Ground-state bootstrap of a soft mode with two components

On the whole of ℝ², with ħ = 1, H = ½(p_x² + p_y²) + V and
  V = (x² + y²) − 0.5(x² + y²)² + 0.5x²y² + 0.5(x² + y²)³ − 3x².
Bound the ground energy E₀ on both sides.

Bounds, including derived ones, are rounded outwards (lower ones down, upper ones up). Widths and growth factors come from the printed numbers, and keep two significant digits.

Expanded, V = 0.5x⁶ + 1.5x⁴y² + 1.5x²y⁴ + 0.5y⁶ − 0.5x⁴ − 0.5x²y² − 0.5y⁴ − 2x² + y². The ground state is invariant under y → −y and x → −x. The partial derivatives of V are
  V_x = 3x⁵ + 6x³y² + 3xy⁴ − 2x³ − xy² − 4x
  V_y = 3x⁴y + 6x²y³ + 3y⁵ − x²y − 2y³ + 2y
Stationarity, ⟨[H, O]⟩ = 0, gives
  O = xp_x: ⟨p_x²⟩ = 3⟨x⁶⟩ + 6⟨x⁴y²⟩ + 3⟨x²y⁴⟩ − 2⟨x⁴⟩ − ⟨x²y²⟩ − 4⟨x²⟩
  O = yp_y: ⟨p_y²⟩ = 3⟨x⁴y²⟩ + 6⟨x²y⁴⟩ + 3⟨y⁶⟩ − ⟨x²y²⟩ − 2⟨y⁴⟩ + 2⟨y²⟩
So E₀ = ⟨ε⟩, with ε = 2x⁶ + 6x⁴y² + 6x²y⁴ + 2y⁶ − 1.5x⁴ − 1.5x²y² − 1.5y⁴ − 4x² + 2y².

Every state has ⟨O†O⟩ ≥ 0, and the ground state also has ⟨O†[H, O]⟩ ≥ 0, as O cannot lower its energy. For O = ∂_x + W, with a polynomial W, these are ⟨P⟩ ≥ 0 and ⟨N⟩ ≥ 0, where
  P = xV_x + W² − W_x, N = ½V_xx − 2WV_x + 0.5|∇W|², and likewise in the other variables.

From below:
  O = ∂_x − 0.51x + x³ + 0.02xy²: P₁ = 4x⁶ + 6.04x⁴y² + 3.0004x²y⁴ − 3.02x⁴ − 1.0204x²y² − 6.7399x² − 0.02y² + 0.51
  O = ∂_y + 1.1y + 1.2x²y + 0.58y³: P₂ = 4.44x⁴y² + 7.392x²y⁴ + 3.3364y⁶ + 1.64x²y² − 0.724y⁴ − 1.2x² + 1.47y² − 1.1
  ε − 0.5P₁ − 0.5P₂ = 0.76x⁴y² + 0.8038x²y⁴ + 0.3318y⁶ + 0.01x⁴ − 1.8098x²y² − 1.138y⁴ − 0.03005x² + 1.275y² + 0.295
This equals 0.27 + Σ vᵀGv, where the positive pivots of G's Gaussian elimination show that it is a sum of squares:
  v = (x², 1), G = [0.01, −0.015025; −0.015025, 0.025], pivots ≈ 0.010, 0.0024
  v = (y³, x²y, y), G = [0.3318, 0.4019, −0.569; 0.4019, 0.76, −0.9049; −0.569, −0.9049, 1.275], pivots ≈ 0.33, 0.27, 0.13
Hence E₀ ≥ 0.27.

From below:
  O = ∂_x − 0.9x + 1.1x³ + xy²: P₃ = 4.21x⁶ + 8.2x⁴y² + 4x²y⁴ − 3.98x⁴ − 2.8x²y² − 6.49x² − y² + 0.9
  O = ∂_x − 0.8x + 1.2x³ + 0.1xy²: N₄ = −7.2x⁸ − 15x⁶y² − 8.4x⁴y⁴ − 0.6x²y⁶ + 9.6x⁶ + 12.4x⁴y² + 5x²y⁴ + 20.38x⁴ + 8.58x²y² + 1.505y⁴ − 12.28x² − 0.58y² − 1.68
  O = ∂_y + 1.7y + 0.7x²y + 0.3y³: P₅ = 3.49x⁴y² + 6.42x²y⁴ + 3.09y⁶ + 1.38x²y² − 0.98y⁴ − 0.7x² + 3.99y² − 1.7
  O = ∂_y + 1.1y + 0.7x²y + 1.2y³: N₆ = −4.2x⁶y² − 15.6x⁴y⁴ − 18.6x²y⁶ − 7.2y⁸ − 5.2x⁴y² − 8x²y⁴ − 1.8y⁶ + 1.745x⁴ + 11.9x²y² + 13.58y⁴ + 0.27x² − 3.44y² + 1.605
  ε − 0.524P₃ − 0.0073N₄ − 0.485P₅ − 0.0013N₆ = 0.05256x⁸ + 0.11496x⁶y² + 0.0816x⁴y⁴ + 0.02856x²y⁶ + 0.00936y⁸ − 0.27612x⁶ − 0.07321x⁴y² + 0.7642x²y⁴ + 0.50369y⁶ + 0.4344775x⁴ − 0.780204x²y² − 1.0533405y⁴ − 0.170447x² + 0.597556y² + 0.3630775
This equals 0.34 + 0.0345x²y⁶ + Σ vᵀGv:
  v = (y⁴, x²y², x⁴, y², x², 1), G = [0.00936, −0.00297, −0.0154, −0.015655, 0.0358, −0.0104; −0.00297, 0.1124, 0.05748, 0.0443, −0.168, 0.0325; −0.0154, 0.05748, 0.05256, 0.045395, −0.13806, 0.0327; −0.015655, 0.0443, 0.045395, 0.0434595, −0.117602, 0.027278; 0.0358, −0.168, −0.13806, −0.117602, 0.3690775, −0.0852235; −0.0104, 0.0325, 0.0327, 0.027278, −0.0852235, 0.0230775], pivots ≈ 0.0094, 0.11, 0.0024, 0.0029, 5.7×10⁻⁴, 0.0015
  v = (y³, x²y, y), G = [0.535, 0.302, −0.538; 0.302, 0.172, −0.305; −0.538, −0.305, 0.543], pivots ≈ 0.54, 0.0015, 8.6×10⁻⁴
Hence E₀ ≥ 0.34.

From above:
  O = ∂_x + 22x − 11x³ − 4.7xy²: P₇ = 124x⁶ + 109.4x⁴y² + 25.09x²y⁴ − 486x⁴ − 207.8x²y² + 513x² + 4.7y² − 22
  O = ∂_x + 2.7x + 0.1x³ − 0.2xy²: N₈ = −0.6x⁸ + 1.8x⁴y⁴ + 1.2x²y⁶ − 15.8x⁶ − 33x⁴y² − 16.6x²y⁴ + 19.145x⁴ + 12.82x²y² + 1.52y⁴ + 19.41x² − 1.04y² + 1.645
  O = ∂_y − 5.1y + 4.7x²y + 5.7y³: P₉ = 25.09x⁴y² + 59.58x²y⁴ + 35.49y⁶ − 48.94x²y² − 60.14y⁴ − 4.7x² + 10.91y² + 5.1
  O = ∂_y + 2.8y + 0.1y³: N₁₀ = −0.6x⁴y⁴ − 1.2x²y⁶ − 0.6y⁸ − 16.8x⁴y² − 33.4x²y⁴ − 16.4y⁶ + 1.5x⁴ + 14.6x²y² + 18.345y⁴ − 0.5x² − 13.36y² + 4.92
  −ε − 0.001P₇ − 0.14N₈ − 0.029P₉ − 0.18N₁₀ = 0.084x⁸ − 0.144x⁴y⁴ + 0.048x²y⁶ + 0.108y⁸ + 0.088x⁶ + 0.80699x⁴y² + 0.58309x²y⁴ − 0.07721y⁶ − 0.9643x⁴ − 1.29574x²y² − 0.27084y⁴ + 0.9959x² + 0.22931y² − 1.2418
This equals −1.3 + 0.048x²y⁶ + Σ vᵀGv:
  v = (y⁴, x⁴, y², x², 1), G = [0.108, −0.072, −0.148605, 0.106045, 0.0189; −0.072, 0.084, 0.100495, −0.1315, −0.0134; −0.148605, 0.100495, 0.22536, −0.13587, −0.048845; 0.106045, −0.1315, −0.13587, 0.2285, 0.00395; 0.0189, −0.0134, −0.048845, 0.00395, 0.0582], pivots ≈ 0.11, 0.036, 0.021, 0.014, 0.030
  v = (xy², x³, x), G = [0.371, 0.303, −0.512; 0.303, 0.351, −0.583; −0.512, −0.583, 0.988], pivots ≈ 0.37, 0.10, 0.019
  v = (y³, y), G = [0.22, −0.267; −0.267, 0.327], pivots ≈ 0.22, 0.0030
Hence E₀ ≤ 1.3.

Give weight 1 to x and y and weight 3 to each momentum. Both conditions, for all O up to a total weight, and stationarity, for products of two such O, form a semidefinite program in the moments. Its least and greatest ⟨H⟩ bound E₀, and its duals are checked exactly. The width between the bounds is relative to the zero-point energy, E₀ − min V ≈ 2.85.

constraints | free moments | lower | upper | width | seconds
⟨V⟩ with position moments only | 9 | −2.4398 | none | — | 0.01
weight 3, without ⟨O†[H, O]⟩ ≥ 0 | 9 | 0.30 | none | — | 0.02
weight 3 (12 operators) | 12 | 0.30 | 1.24 | 0.33 | 0.04
weight 4 (21 operators) | 21 | 0.385 | 0.58 | 0.068 | 0.06
weight 5 (33 operators) | 31 | 0.4097 | 0.53 | 0.042 | 0.1
weight 6 (51 operators) | 42 | 0.412330 | 0.428 | 0.0055 | 0.3
weight 7 (75 operators) | 57 | 0.41239803 | 0.41239847 | 1.5×10⁻⁷ | 0.7

Trial states give E₀ ≤ 0.459 (Hartree product) and E₀ ≤ 0.41239822 (60 oscillator states a variable). The bootstrap's upper bound passes the first at weight 6.

With constraints left out at weight 6, each bound's distance from the opposite end of the best interval, [0.41239803, 0.41239822], grows by the factor in brackets:

restriction | lower | upper
momenta appear in no product | 0.391 (×310) | 1.12 (×45)
no product of two momenta | 0.412302 (×1.4) | 0.513 (×6.4)
⟨O†O⟩ only without momenta | 0.353 (×870) | 0.58 (×11)
⟨O†[H, O]⟩ ≥ 0 only to weight 5, stationarity kept | 0.41218 (×3.2) | 0.430 (×1.1)
no O of weight 6 acts on y | 0.4108 (×23) | 0.474 (×3.9)

The same constraints bound other means. The further columns are uncertified.

mean of | certified at weight 6 | a loose optimum at weight 3, without ⟨O†[H, O]⟩ ≥ 0 | Hartree product state
x² | [0.649, 0.661] | 1.001 | 0.64
y² | [0.2147, 0.2159] | 0.19 | 0.20
x²y² | [0.1167, 0.1189] | 0.19 | 0.13
x⁴ | [0.830, 0.847] | 1.001 | 0.80
p_x² | [0.766, 0.799] | 1.25 | 0.77

The loose optimum has ⟨x⁴⟩/⟨x²⟩² = 1.00, as if |x| took a single value, while the true ratio is in [1.89, 2.02]. The covariance of x² and y² is in [−0.0261, −0.0204], so they are anticorrelated. The variance of y is at least 0.214, so the dipole sum rule makes its polarizability at least 4 × 0.214² ≥ 0.183.